First hole band in a continuum model of alternately twisted trilayer WSe₂ at 4.5°

Take a moiré period of 4.2 nm and a mass of 0.43 mₑ, rounded so that a wave p = (h, j), in reciprocal vectors 60° apart, costs 264|p|² = 264(h² + hj + j²) meV. Summing over g = (1, 0), (−1, 1), (0, −1), and with illustrative couplings, one valley's holes see −42 Σ cos(g·r + 128°) in layer 1, −84 Σ cos(g·r − 128°) in layer 2 and −42 Σ cos(g·r + 128°) in layer 3. Tunnelling out of layer 2 multiplies by −24 Σ exp(iq·r), over q = (−1/3, −1/3), (2/3, −1/3), (−1/3, 2/3). Bloch vector k has p = k + G + K in layers 1 and 3 and k + G − K in layer 2, with K = (1/3, 1/3). G is any reciprocal vector. With bands E₁(k) ≤ E₂(k) ≤ …, bound the first one's width W and the gap Δ = min E₂ − max E₁, and test whether the band is topological.

Bounds not marked as approximate are rounded outwards (lower ones down, upper ones up), scaled squared distances up and margins down. Percentages and bounds on W and Δ come from the printed numbers.

The potential is at least −249.6 and the tunnelling at most 101.9 in norm, so H ≥ 264|p|² − 351.5. Using that on the waves beyond a cutoff, in the Schur complement, gives a lower matrix to set against Ritz's. At Γ and ±K, combine each wave with its turns by 120°, which takes (1, 0) to (−1, 1), and by 240°, weighted by 1, ωᵐ and ω²ᵐ, with ω = exp(2πi/3). H conserves this rotation index m, and the waves with |p|² ≤ 1/3 give these small matrices:

k | m | layer: diagonal entry | size of coupling | lowest level ≤ | with more waves
Γ | 0 | 1: 88 − 42 cos 128° ≈ 113.86; 2: 88 − 84 cos 128° ≈ 139.72; 3: 88 − 42 cos 128° ≈ 113.86 | 48, 48 | 57.7 | [53.5, 53.6]
Γ | 1 | 1: 88 − 42 cos 248° ≈ 103.73; 2: 88 − 84 cos 248° ≈ 119.47; 3: 88 − 42 cos 248° ≈ 103.73 | 24, 24 | 76.8 | [60.8, 60.9]
Γ | 2 | 1: 88 − 42 cos 8° ≈ 46.41; 2: 88 − 84 cos 8° ≈ 4.82; 3: 88 − 42 cos 8° ≈ 46.41 | 24, 24 | −14.1 | [−32.2, −32.1]
K | 0 | 1: 88 − 42 cos 128° ≈ 113.86; 2: 0; 3: 88 − 42 cos 128° ≈ 113.86 | 24√3, 24√3 | −24.9 | [−59.6, −59.5]
K | 1 | 1: 88 − 42 cos 8° ≈ 46.41; 3: 88 − 42 cos 8° ≈ 46.41 | 0 | 46.5 | [31.7, 31.8]
K | 2 | 1: 88 − 42 cos 248° ≈ 103.73; 3: 88 − 42 cos 248° ≈ 103.73 | 0 | 103.8 | [84.8, 84.9]
−K | 0 | 1: 0; 2: 88 − 84 cos 128° ≈ 139.72; 3: 0 | 24√3, 24√3 | −21.4 | [−29.7, −29.6]
−K | 1 | 2: 88 − 84 cos 8° ≈ 4.82 | – | 4.9 | [−27.9, −27.8]
−K | 2 | 2: 88 − 84 cos 248° ≈ 119.47 | – | 119.5 | [91.8, 91.9]

In the whole zone |k| ≤ 1/√3, and one lower matrix serves for all levels below 40 if the omitted waves lie higher:

waves | omitted waves at least | upper − lower for E₁ and E₂ at the corners
36 | 264(√(13/3) − 1/√3)² − 351.5 ≈ 246 | up to about 4.5
63 | 264(√(19/3) − 1/√3)² − 351.5 ≈ 641 | up to about 0.24
108 | 264(√(31/3) − 1/√3)² − 351.5 ≈ 1485 | up to about 0.0013

The rotations and a mirror with complex conjugation leave 1/6 of the zone, a triangle with corners Γ = (0, 0), K′ = (2/3, −1/3) and K = (1/3, 1/3) (K′ is equivalent to −K). Cut it into cells, and let μ ≤ E₁ be the lower matrix's least eigenvalue. For any point c, μ − 264|k − c|² is concave in k, so its least value at the corners bounds the whole cell. With rounded entries, four triangles give E₁ ≥ −66.8:

corners | μ there | c | 264 × squared distance to c | least difference
Γ, (1/3, −1/6), (1/6, 1/6) | −32.2, −36.2, −47.0 | (0.2, 0.08) | 16.5, 12.1, 1.6 | −48.7
(1/6, 1/6), (1/3, −1/6), K | −47.0, −36.2, −59.6 | (0.33, 0.17) | 7.2, 29.7, 7.2 | −66.8
(1/3, −1/6), (1/2, 0), K | −36.2, −47.5, −59.6 | (0.33, 0.17) | 29.7, 7.7, 7.2 | −66.8
(1/3, −1/6), K′, (1/2, 0) | −36.2, −29.7, −47.5 | (0.46, −0.04) | 12.8, 18.0, 1.3 | −49.0

From above, freeze each cell's lowest state at its centre. Its energy is convex in k, so the corners prove E₁ ≤ −15.9:

corners | frozen state's energy there
Γ, (1/3, −1/6), (1/6, 1/6) | −21.6, −28.6, −36.6
(1/6, 1/6), (1/3, −1/6), K | −45.6, −15.9, −50.4
(1/3, −1/6), (1/2, 0), K | −16.2, −46.2, −50.1
(1/3, −1/6), K′, (1/2, 0) | −28.6, −21.6, −38.1

E₂ is bounded from below like E₁, after adding to the lower matrix a large multiple of the projector on the centre's lowest state, which has rank one. Conversely, E₁ ≤ −59.539 at K, E₁ ≥ −29.654 at K′ and E₂ ≤ −27.879 at K′, so Δ ≤ 1.775 and W ≥ 29.885. The slack is the distance to that, as a share of it. Now bisect the worst cell repeatedly, each half keeping its parent's bound if that is better. Here the corner values and distances aren't rounded.

triangles, at most | min E₁ ≥ | max E₁ ≤ | min E₂ ≥ | W ≤ | slack | time
4 | −66.5 | −15.9 | −29.0 | 50.6 | 69% | 0.3 s
16 | −59.6 | −28.4 | −27.9 | 31.2 | 4.4% | 1.2 s
64 | −59.577 | −29.653 | −27.887 | 29.924 | 0.13% | 1.9 s

So 29.885 ≤ W ≤ 29.924 and 1.766 ≤ Δ ≤ 1.775 meV. The band is isolated, with Δ/W ≥ 0.059, and has m = 2, 0 and 0 at Γ, K and −K. Up to sign, their sum is the Chern number modulo 3, so it isn't zero.

As the bias (half of which is added to layer 1, and half taken from the last layer) varies from its 0 meV, these are the lowest state's m and the least margin by which it lies below the next:

bias | Γ | K | −K
0 | 2, by 70 | 0, by 91 | 0, by 1.7
5 | 2, by 69 | 0, by 90 | 0, by 2.0
15 | 2, by 64 | 0, by 86 | 0, by 4.1
40 | 2, by 53 | 0, by 74 | 0, by 13
80 | 2, by 38 | 0, by 55 | 0, by 31